Bound states of a network with two attractive vertices and two leads

The wires are AB, AC, AD, CE, DF, GJ, IJ, KL of length 1; FG, FI, GH, IK of length 2. Half-infinite leads start at G and I. A continuous ψ has the energy ∫ψ′² + Σαψ(vertex)², with α = −1 at D; α = −1/2 at J; α = 0 at A, F and L; α = 1 at B and C; α = 2 at E, G, H and K; α = 3 at I. Count the levels λ = −κ² below the continuum, and bound them.

Bounds on λ and κ are rounded outwards (lower ones down, upper ones up), and for the supersolution κ coth κℓ is rounded down and κ/sinh κℓ up. Percentages and factors come from the printed bounds, and are rounded up.

For given vertex values, named after the vertices, the least energy is approached with ψ linear on the wires and nearly constant on the leads:

3A² + 2B² + 3C² + D² + 3E² + 2F² + 4G² + 5H²/2 + 5I² + 3J²/2 + 7K²/2 + L² − 2AB − 2AC − 2AD − 2CE − 2DF − FG − FI − GH − 2GJ − 2IJ − IK − 2KL
= 2(B − A/2)² + 3(E − C/3)² + (8/3)(C − 3A/8)² + (17/8)(A − 8D/17)² + (9/17)(D − 17F/9)² + (5/2)(H − G/5)² + (L − K)² + (5/2)(K − I/5)² + (1/9)(F − 9G/2 − 9I/2)² + (33/20)(G − 15I/11 − 20J/33)² − (23/55)(I + 130J/23)² + (1967/138)J².

With one negative square, there is exactly one negative level.

Cutting every wire at its midpoint lowers all levels, and forcing ψ = 0 at a vertex's neighbours raises the lowest. Either way, each attractive vertex is left at the centre of a star, whose κ solves one equation.

vertex | cut star | pinned star
D | κ[2 tanh(κ/2)] = 1, κ ≤ 1.044 | unbound: Σ1/ℓ = 2 ≥ 1
J | κ[2 tanh(κ/2)] = 1/2, κ ≤ 0.723 | unbound: Σ1/ℓ = 2 ≥ 1/2

So λ₁ ≥ −1.09. No pinned star binds, though the network does.

For given vertex values, the least energy plus κ²∫ψ² is a quadratic form. Its matrix Q has the diagonal α + κ×(leads) + Σκ coth κℓ and the off-diagonals −κ/sinh κℓ. At κ = 0.11, (κ coth κℓ, κ/sinh κℓ) is (1.004, 0.998) for ℓ = 1; (0.508, 0.496) for ℓ = 2. Rounded down and applied to (48, 24, 18, 102, 6, 55, 10, 2, 8, 12, 2, 2), Q gives

A: 3.012×48 − 0.998×(24 + 18 + 102) = 0.864
B: 2.004×24 − 0.998×48 = 0.192
C: 3.008×18 − 0.998×(48 + 6) = 0.252
D: 1.008×102 − 0.998×(48 + 55) = 0.022
E: 3.004×6 − 0.998×18 = 0.06
F: 2.020×55 − 0.998×102 − 0.496×(10 + 8) = 0.376
G: 4.130×10 − 0.496×(55 + 2) − 0.998×12 = 1.052
H: 2.508×2 − 0.496×10 = 0.056
I: 5.130×8 − 0.496×(55 + 2) − 0.998×12 = 0.792
J: 1.508×12 − 0.998×(10 + 8) = 0.132
K: 3.512×2 − 0.496×8 − 0.998×2 = 1.06
L: 1.004×2 − 0.998×2 = 0.012

Such a positive vector with no negative row (a supersolution) makes Q positive semidefinite, so λ₁ ≥ −0.0121. In general Q has one negative pivot for each level below −κ². Take the pivots from A to L.

At κ = 0.0868 they are 3.01, 1.67, 2.61, 0.547, 2.58, 0.159, 2.54, 2.41, 2.54, 0.043, 1.04, 0.048, and at 0.0867 the negative one is L's −0.12, so −0.007535 ≤ λ₁ ≤ −0.007516.

Against that upper bound, κ² of the deepest cut star overstates the binding energy by at most a factor of 146, and the supersolution, with κ set just above the numerical ground state's, overstates it by at most 61%.

With R the inverse of the zero-energy form's matrix, changing one α by −1/Rᵥᵥ makes that form singular, and a level passes through zero.

vertex | α | Rᵥᵥ | the count becomes
A | 0 | −13.47 | 0 for α ≥ about 0.0742
B | 1 | −2.869 | 0 for α ≥ about 1.35
C | 1 | −1.520 | 0 for α ≥ about 1.66
D | −1 | −62.97 | 0 for α ≥ about −0.984
E | 2 | 0.1645 | 2 for α < about −4.08
F | 0 | −18.18 | 0 for α ≥ about 0.0550
G | 2 | −85/281 | 0 for α ≥ 451/85 ≈ 5.31
H | 2 | 109/281 | 2 for α < −63/109 ≈ −0.578
I | 3 | −0.1500 | 0 for α ≥ about 9.67
J | −1/2 | 0.07016 | 2 for α < about −14.8
K | 2 | 775/1967 | 2 for α < −417/775 ≈ −0.538
L | 0 | 1.394 | 2 for α < about −0.717